Three-spin clusters in a Heisenberg magnet on the infinite square–octagon lattice

Site i has spin sᵢ and spin vector Sᵢ (ħ = 1), for which its name also stands. Letters name the sites of a cell, subscripts give the cell's coordinates, and H is the sum of h over all translations. Enclose the ground-state energy per cell, e₀, for
  (a) h = 2a₀₀·b₀₀ + 2b₀₀·c₀₀ + 2c₀₀·d₀₀ + 2a₀₀·d₀₀ − a₁₀·c₀₀ − b₀₁·d₀₀, with all spins 1/2
  (b) h = 2a₀₀·b₀₀ + 2b₀₀·c₀₀ + 2c₀₀·d₀₀ + 2a₀₀·d₀₀ + a₁₀·c₀₀ + b₀₁·d₀₀, with all spins 1/2
  (c) h = −a₀₀·b₀₀ − b₀₀·c₀₀ − c₀₀·d₀₀ − a₀₀·d₀₀ + 3a₁₀·c₀₀ + 3b₀₁·d₀₀, with all spins 1/2
  (d) h = a₀₀·b₀₀ + b₀₀·c₀₀ + c₀₀·d₀₀ + a₀₀·d₀₀ + 4a₁₀·c₀₀ + 4b₀₁·d₀₀, with all spins 1/2

Bounds are rounded outwards (lower ones down, upper ones up). Percentages come from the rounded numbers as printed.

(a) Giving each term its own lowest eigenvalue, e₀ ≥ −13/2. On the doublets of three spins ½, the swaps 2Sᵢ·Sⱼ + ½ act as reflections in mirrors 60° apart. So a cluster with couplings u, v, w has the levels −(u + v + w)/4 ± R/2, with R² = u² + v² + w² − uv − uw − vw, and a quartet at (u + v + w)/4. Translates of a term count as the same term. Split h into these parts:
  −a₁₀·c₀₀ ≥ −1/4
  −b₀₁·d₀₀ ≥ −1/4
  2a₀₀·b₀₀ + 2b₀₀·c₀₀ has R² = 4 + 4 − 4 = 4, minimum −2
  2a₀₀·d₀₀ + 2c₀₀·d₀₀ has R² = 4, minimum −2
So e₀ ≥ −9/2 = −4.5.

For an upper bound, take the state, repeated in every cell, with
  a₀₀ + c₀₀ (spin 1) and b₀₀ + d₀₀ (spin 1) coupled to spin 0, with scalar product −2
In a group of sites at its largest spin p, Sᵢ acts as sᵢ/p times the group's spin, and an inner bond gives sᵢsⱼ. A bond between separate factors of the state gives ⟨Sᵢᶻ⟩⟨Sⱼᶻ⟩. This gives ⟨h⟩ = 2·(−1/2) + 2·(−1/2) + 2·(−1/2) + 2·(−1/2) = −4.

Hence −4.5 ≤ e₀ ≤ −4, a gap of 13% of the trial energy's depth below the spectrum's mean (at 0).

(b) Term by term, e₀ ≥ −15/2. Split h into these parts:
  2a₀₀·b₀₀ + 2b₀₀·c₀₀ has R² = 4, minimum −2
  a₀₀·d₀₀ + c₀₀·d₀₀ has R² = 1 + 1 − 1 = 1, minimum −1
  c₀₀·d₀₀ + d₀₀·b₀₁ has R² = 1, minimum −1
  c₀₀·a₁₀ + a₁₀·d₁₀ has R² = 1, minimum −1
The shared terms add up: 1 + 1 = 2 for a₀₀·d₀₀, c₀₀·d₀₀. So e₀ ≥ −5.

For an upper bound, take the state, repeated in every cell, with
  a₀₀ + c₀₀ (spin 1) and b₀₀ + d₀₀ (spin 1) coupled to spin 0, with scalar product −2
This gives ⟨h⟩ = 2·(−1/2) + 2·(−1/2) + 2·(−1/2) + 2·(−1/2) = −4.

Hence −5 ≤ e₀ ≤ −4, a gap of 25% of the trial energy's depth below the spectrum's mean (at 0).

(c) Term by term, e₀ ≥ −11/2. Split h into these parts:
  −c₀₀·d₀₀ + (3/2)c₀₀·a₁₀ has R² = 1 + 9/4 + 3/2 = 19/4, minimum −1/8 − √19/4
  (3/2)c₀₀·a₁₀ − a₁₀·d₁₀ has R² = 9/4 + 1 + 3/2 = 19/4, minimum −1/8 − √19/4
  (3/2)d₀₀·b₀₁ − a₀₁·b₀₁ has R² = 19/4, minimum −1/8 − √19/4
  (3/2)d₀₀·b₀₁ − b₀₁·c₀₁ has R² = 19/4, minimum −1/8 − √19/4
Here 3/2 + 3/2 = 3 for a₁₀·c₀₀, b₀₁·d₀₀. So e₀ ≥ −1/2 − √19 ≥ −4.8589.

For an upper bound, take the state, repeated in every cell, with
  the singlets c₀₀·a₁₀ = d₀₀·b₀₁ = −3/4
This gives ⟨h⟩ = 3·(−3/4) + 3·(−3/4) = −9/2 = −4.5.

Hence −4.8589 ≤ e₀ ≤ −4.5, a gap of 8.0% of the trial energy's depth below the spectrum's mean (at 0).

(d) Term by term, e₀ ≥ −9. Split h into these parts:
  a₀₀·d₀₀ + 2d₀₀·b₀₁ has R² = 1 + 4 − 2 = 3, minimum −3/4 − √3/2
  c₀₀·d₀₀ + 2c₀₀·a₁₀ has R² = 3, minimum −3/4 − √3/2
  2c₀₀·a₁₀ + a₁₀·b₁₀ has R² = 4 + 1 − 2 = 3, minimum −3/4 − √3/2
  2d₀₀·b₀₁ + b₀₁·c₀₁ has R² = 3, minimum −3/4 − √3/2
Here 2 + 2 = 4 for b₀₁·d₀₀, a₁₀·c₀₀. So e₀ ≥ −3 − 2√3 ≥ −6.4642.

For an upper bound, take the state, repeated in every cell, with
  the singlets c₀₀·a₁₀ = d₀₀·b₀₁ = −3/4
This gives ⟨h⟩ = 4·(−3/4) + 4·(−3/4) = −6.

Hence −6.4642 ≤ e₀ ≤ −6, a gap of 7.7% of the trial energy's depth below the spectrum's mean (at 0).